Bottom of the lowest band, from local energies, in a tetragonal lattice with space group P4̄c2

A particle in the infinite continuum has H = −∇² + V, where

V = 0.2 C₁ − 0.3 C₂ + 0.2 C₃
C₁ = cos x + cos y
C₂ = sin x sin y sin z
C₃ = cos x sin 2z − cos y sin 2z

The coordinates are the phases bᵢ·r of the cell's reciprocal basis, so ∇² = ∂x² + ∂y² + 0.75∂z², with energies in units of ħ²b₁²/2m. Reciprocal vectors G = (h, j, l) have integer entries, and |G|² = h² + j² + 0.75l². Bound the least energy E₀, which is measured from V's mean.

Bounds are rounded outwards (lower ones down, upper ones up). Percentages come from the printed numbers.

Term by term V ≥ −(0.2×2 + 0.3×1 + 0.2×2) = −1.1, and subdividing the cell proves V ≥ v = −0.46. To improve on E₀ ≥ −0.46, write H = (∇ + ∇S)†·(∇ + ∇S) + ε, with S real and periodic. Here ε = V + ∇²S − |∇S|² is the local energy of exp(−S). The first term is nonnegative and annihilates exp(−S), so min ε ≤ E₀ ≤ max ε (Barta).

Build S from C₁, C₂ and C₃. Each symmetrized wave C below has −∇²C = tC, so its coefficient in ∇Cᵢ·∇Cⱼ is that in CᵢCⱼ times (tᵢ + tⱼ − t)/2.

wave | t | size at most
C₁ | 1 | 2
C₂ | 2.75 | 1
C₃ | 4 | 2
C₄ = cos x cos y | 2 | 1
C₅ = cos 2z | 3 | 1
C₆ = cos 2x + cos 2y | 4 | 2
C₇ = sin 2x sin y cos z − sin x sin 2y cos z | 5.75 | 2
C₈ = sin 2x sin y sin z + sin x sin 2y sin z | 5.75 | 2
C₉ = cos 2x cos 2z + cos 2y cos 2z | 7 | 2
C₁₀ = cos 2x sin 2z − cos 2y sin 2z | 7 | 2
C₁₁ = cos 2x cos 2y | 8 | 1
C₁₂ = cos 2x cos 2y cos 2z | 11 | 1
C₁₃ = sin 2x sin y cos 3z − sin x sin 2y cos 3z | 11.75 | 2
C₁₄ = cos 4z | 12 | 1
C₁₅ = cos x cos y cos 4z | 14 | 1
C₁₆ = cos 2x cos 4z + cos 2y cos 4z | 16 | 2

C₁² = 1 + 2 C₄ + (1/2) C₆, so |∇C₁|² = 1 − (1/2) C₆
C₁C₂ = (1/2) C₈, so ∇C₁·∇C₂ = −(1/2) C₈
C₁C₃ = (1/2) C₁₀, so ∇C₁·∇C₃ = −(1/2) C₁₀
C₂² = 1/8 − (1/8) C₅ − (1/8) C₆ + (1/8) C₉ + (1/8) C₁₁ − (1/8) C₁₂, so |∇C₂|² = 11/32 − (5/32) C₅ − (3/32) C₆ − (3/32) C₉ − (5/32) C₁₁ + (11/32) C₁₂
C₂C₃ = (1/4) C₇ − (1/4) C₁₃, so ∇C₂·∇C₃ = (1/8) C₇ + (5/8) C₁₃
C₃² = 1/2 − C₄ + (1/4) C₆ − (1/2) C₁₄ + C₁₅ − (1/4) C₁₆, so |∇C₃|² = 2 − 3 C₄ + (1/2) C₆ + C₁₄ − 3 C₁₅ + C₁₆

For S = s₁C₁ + s₂C₂ + s₃C₃, ε has mean −s₁² − 0.34375 s₂² − 2 s₃², and its terms include C₁ times 0.2 − s₁, C₂ times −0.3 − 2.75 s₂ and C₃ times 0.2 − 4 s₃.

The coefficients 0.2, −6/55 and 0.05 would make ∇²S cancel V. Tuned for a term-by-term estimate, S = 0.2 C₁ − 0.11 C₂ + 0.05 C₃ gives
ε = −0.049159375 + 0.0025 C₂ + 0.0075 C₄ + 0.001890625 C₅ + 0.019884375 C₆ + 0.001375 C₇ − 0.022 C₈ + 0.001134375 C₉ + 0.01 C₁₀ + 0.001890625 C₁₁ − 0.004159375 C₁₂ + 0.006875 C₁₃ − 0.0025 C₁₄ + 0.0075 C₁₅ − 0.0025 C₁₆.
The waves add up to at most 0.15548 in size, so E₀ ≥ −0.2047.

Tuned for the true minimum, S = 0.17 C₁ − 0.099 C₂ + 0.047 C₃ gives
ε = −0.03668709375 + 0.03 C₁ − 0.02775 C₂ + 0.012 C₃ + 0.006627 C₄ + 0.00153140625 C₅ + 0.01426434375 C₆ + 0.00116325 C₇ − 0.01683 C₈ + 0.00091884375 C₉ + 0.00799 C₁₀ + 0.00153140625 C₁₁ − 0.00336909375 C₁₂ + 0.00581625 C₁₃ − 0.002209 C₁₄ + 0.006627 C₁₅ − 0.002209 C₁₆.
At (π/2, π/2, π/2), ε ≈ −0.0856, and subdivision proves −0.0870 ≤ ε ≤ 0.061 everywhere.

Since min ε is concave in S, it can be maximized numerically, and then proved by subdivision. The listed waves join S in order of their terms' sizes in the last ε above. The shortfall is measured from the upper end of −0.047888 ≤ E₀ ≤ −0.047887, which Ritz's method and a Schur complement give in 519 fully symmetric functions (the ground state is positive, so it has that symmetry).

waves in S | rounded coefficients of C₁, C₂, C₃ | E₀ ≥ | relative shortfall | time
C₁, C₂ and C₃ | 0.17, −0.100, 0.047 | −0.0867 | 81% | 0.1 s
+ C₆, C₈ | 0.19, −0.11, 0.047 | −0.0657 | 37% | 0.3 s
+ C₄, C₁₀, C₁₃ | 0.19, −0.11, 0.050 | −0.0578 | 21% | 1.1 s
+ C₅, C₇, C₉, C₁₁, C₁₂, C₁₄, C₁₅, C₁₆ | 0.19, −0.11, 0.049 | −0.0519 | 8.4% | 5.2 s
+ 16 more from the previous row's ε | 0.20, −0.11, 0.050 | −0.04860 | 1.5% | 1.1 s

Add one wave to C₁, C₂ and C₃ and optimize again, for six of the 13 others. C₄ with a rounded coefficient of −0.016 gives E₀ ≥ −0.0844 (removing 5.9% of the shortfall), C₆ with 0.0051 gives −0.0727 (36%) and C₈ with −0.0021 gives −0.0805 (16%). C₁₀, C₁₃ and C₁₅ each remove little or nothing.

Second-order perturbation theory gives −0.2²×1/1 − 0.3²×(1/8)/2.75 − 0.2²×(1/2)/4 ≈ −0.04909, which is provably too low, by about 2.5% of |E₀|.